Temple and Schur bounds for Fe₃Cr as a three-armed star

Site 1 is Cr³⁺ (s = 3/2); sites 2, 3, 4 are Fe³⁺ (s = 5/2). H = Σ J Sᵢ·Sⱼ over 3 bonds (model values, cm⁻¹):
J = 35 on 1–2, 1–3
J = 30 on 1–4
Bound E(S), the lowest energy of total spin S, and find the ground state's spin.

Bounds are rounded outwards (lower ones down, upper ones up), and the squared elements w and the terms of Schur's sum are rounded up. Errors and differences come from the printed numbers.

With S(…) summing spins, H is H₀ = 35 S₁·S(2,3,4) plus V = −5 S₁·S₄. If S(2,4) and S(2,3,4) have spins a and b, H₀ has Kambe's levels ε = −17.5 b(b+1) + 17.5 S(S+1) − 65.625. Also −5 S₁·S₄ ≥ −5×(3/2)×(5/2) = −18.75.

By Weyl, a sector's nth level is at least its nth ε − 18.75; ρ is this bound for n = 2. Its first Kambe state has ⟨H⟩ = η ≥ E, where each bond of V adds J × projection factors × the dot product of the groups it joins. V's squared elements w to other states follow from 6j symbols, and only nonzero ones are listed. Temple gives E ≥ η − Σw/(ρ − η) if η < ρ. The Schur complement gives E ≥ L if L < ρ and Σ w/(ε − 18.75 − L) ≤ η − L.

S = 6, 10 multiplets: (a, b) = (5, 15/2) at ε = −446.25, (4, 13/2) at −183.75, (5, 13/2) at −183.75, (3, 11/2) at 43.75, …
  η = −446.25 − 5×(1/3)×(−51/4) = −425, and ρ = −202.5.
  To (4, 13/2) at −183.75: w = 5²×12/7 < 42.8572
  To (5, 13/2) at −183.75: w = 5²×4/7 < 14.2858
  Temple: E ≥ −425 − 57.143/222.5 ≥ −425.257.
  Schur: L = −425.257 works, as 42.8572/222.757 + 14.2858/222.757 ≤ 0.192395 + 0.064132 = 0.256527 ≤ 0.257.

S = 5, 14 multiplets: (a, b) = (4, 13/2) at ε = −393.75, (5, 13/2) at −393.75, (3, 11/2) at −166.25, (4, 11/2) at −166.25, …
  η = −393.75 − 5×(4/13)×(−45/4) = −19575/52, between −376.4424 and −376.4423. The lowest ε is degenerate, so Weyl's E ≥ −412.5 stands.

Diagonalization certifies −425.229907 ≤ E(6) ≤ −425.229906. Errors from that upper end, relative to η − E ≈ −425 + 425.229906 = 0.229906, with Schur and Ritz keeping the lowest Kambe states exactly:
  Weyl: ≥ −465 (17298%)
  Temple: ≥ −425.257 (12%)
  1 state: ≥ −425.257 (12%), ≤ −425 (100%)
  3 states: ≥ −425.229919 (<0.01%), ≤ −425.22959 (0.14%)
With the true second level, about −176.833, in place of ρ, Temple's formula would give −425 − 57.143/248.167 ≈ −425.23026, an error of 0.15%.

For other spins Weyl gives E(4) ≥ −360 from (3, 11/2), E(3) ≥ −307.5 from (2, 9/2), E(2) ≥ −255 from (1, 7/2), and no less for the rest. So S = 6 is lowest, by between −412.5 + 425.229906 = 12.729906 and −376.4423 + 425.229907 = 48.787607 cm⁻¹.